Gap of an XYZ ferromagnet at its factorizing field on the body-centred cubic lattice

Spins ½ sit on the body-centred cubic lattice (each site has 8 neighbours). H sums a term h over the bonds: P + Q, where P projects on 3|↑↑⟩ − 5|↓↓⟩ and Q on the singlet. Bound the least nonzero level Δ in the limit of large tori.

All bounds are rounded outwards (lower ones down, upper ones up). The percentage width comes from the printed bounds.

In Pauli matrices, h = 1/2 − (8/17)XX′ − (1/34)YY′ − (2/17)(Z + Z′). The two uniform products of |↑⟩ ± (√15/5)|↓⟩ have zero energy, and overlap by 1/4 per site. This H also governs the second moments of a random circuit of Haar gates on sites of dimension 4.

Upper bounds. Call one ground state's spin 0 and the orthogonal spin 1. Then h gives 01 the energy 16/17 and 11 the energy 2/17, with amplitude −1/17 for 01 ↔ 10 and −√15/17 for 01 ↔ 11. Waves of a few flips become orthogonal to both ground states on large tori. One flip spread evenly over all sites costs 8 × 15/17 = 120/17. The normalized uniform waves of one flip and two on bonds have the matrix [[120/17,−4√15/17], [−4√15/17,226/17]], whose lowest level gives Δ ≤ 6.93. Bloch waves of all configurations within 1 move of one flip (5 per cell, 0.03 s) give 6.93, and 98.0% of the best one's weight is on single flips. Allowing up to 4 moves gains nothing in the first 3 digits.

Lower bounds come from H² ≥ γH. In H², products of disjoint bonds are ≥ 0, and adjacent ones obey {h,h′} ≥ −c(h + h′), with c set by the worse parity sector of three spins:
on ↑↑↑, ↓↓↑, ↓↑↓, ↑↓↓: h + h′ = [[18,−15,0,−15], [−15,42,−17,0], [0,−17,34,−17], [−15,0,−17,42]]/34, {h,h′} = [[81,−195,255,−195], [−195,425,−357,257], [255,−357,289,−357], [−195,257,−357,425]]/578, c = 4/17
Also h² = h. So each bond is left with γ = 1 − 14 × 4/17 ≈ −2.3, which proves nothing.

Knabe's argument squares the star of bonds at each site, which counts each adjacent pair once and each h² twice. The star of 8 has gap ≥ 0.925. Then each bond is left with γ = 0.925 + 0.925 − 1, and Δ ≥ 17/20.
The squares of bonds have gap (34 − 8√2)/17 ≥ 1.334. Square each instead, with weight 1/3 so that no product is overcounted, correct the count of h², and pay c for the adjacent pairs left over. Then each bond is left with γ = 4 × 1.334 − 3 − 6 × 4/17, and Δ ≥ 0.924.

A semidefinite program instead splits H² − γH, sharing out its nearby products and each P and Q among clusters so that every cluster's operator is ≥ 0:
clusters added | shapes so far | unknown weights | Δ ≥ | seconds
three connected sites | 3 | 6 | fails (≈ −2.3) | 0.01
a site with its neighbours and all their mutual bonds | 4 | 11 | 0.851 | 2
loops of 4 sites | 6 | 20 | 3.81 | 2
all connected sets of 4 | 16 | 89 | 3.81 | 2
all connected sets of 5 | 77 | 809 | 5.55 | 6
two loops with a common bond, up to 7 sites | 82 | 924 | 6.63 | 8
Without the products of disjoint bonds, the last row would give 1.27.

So 6.63 ≤ Δ ≤ 6.93, a width of 4.3% of the upper bound.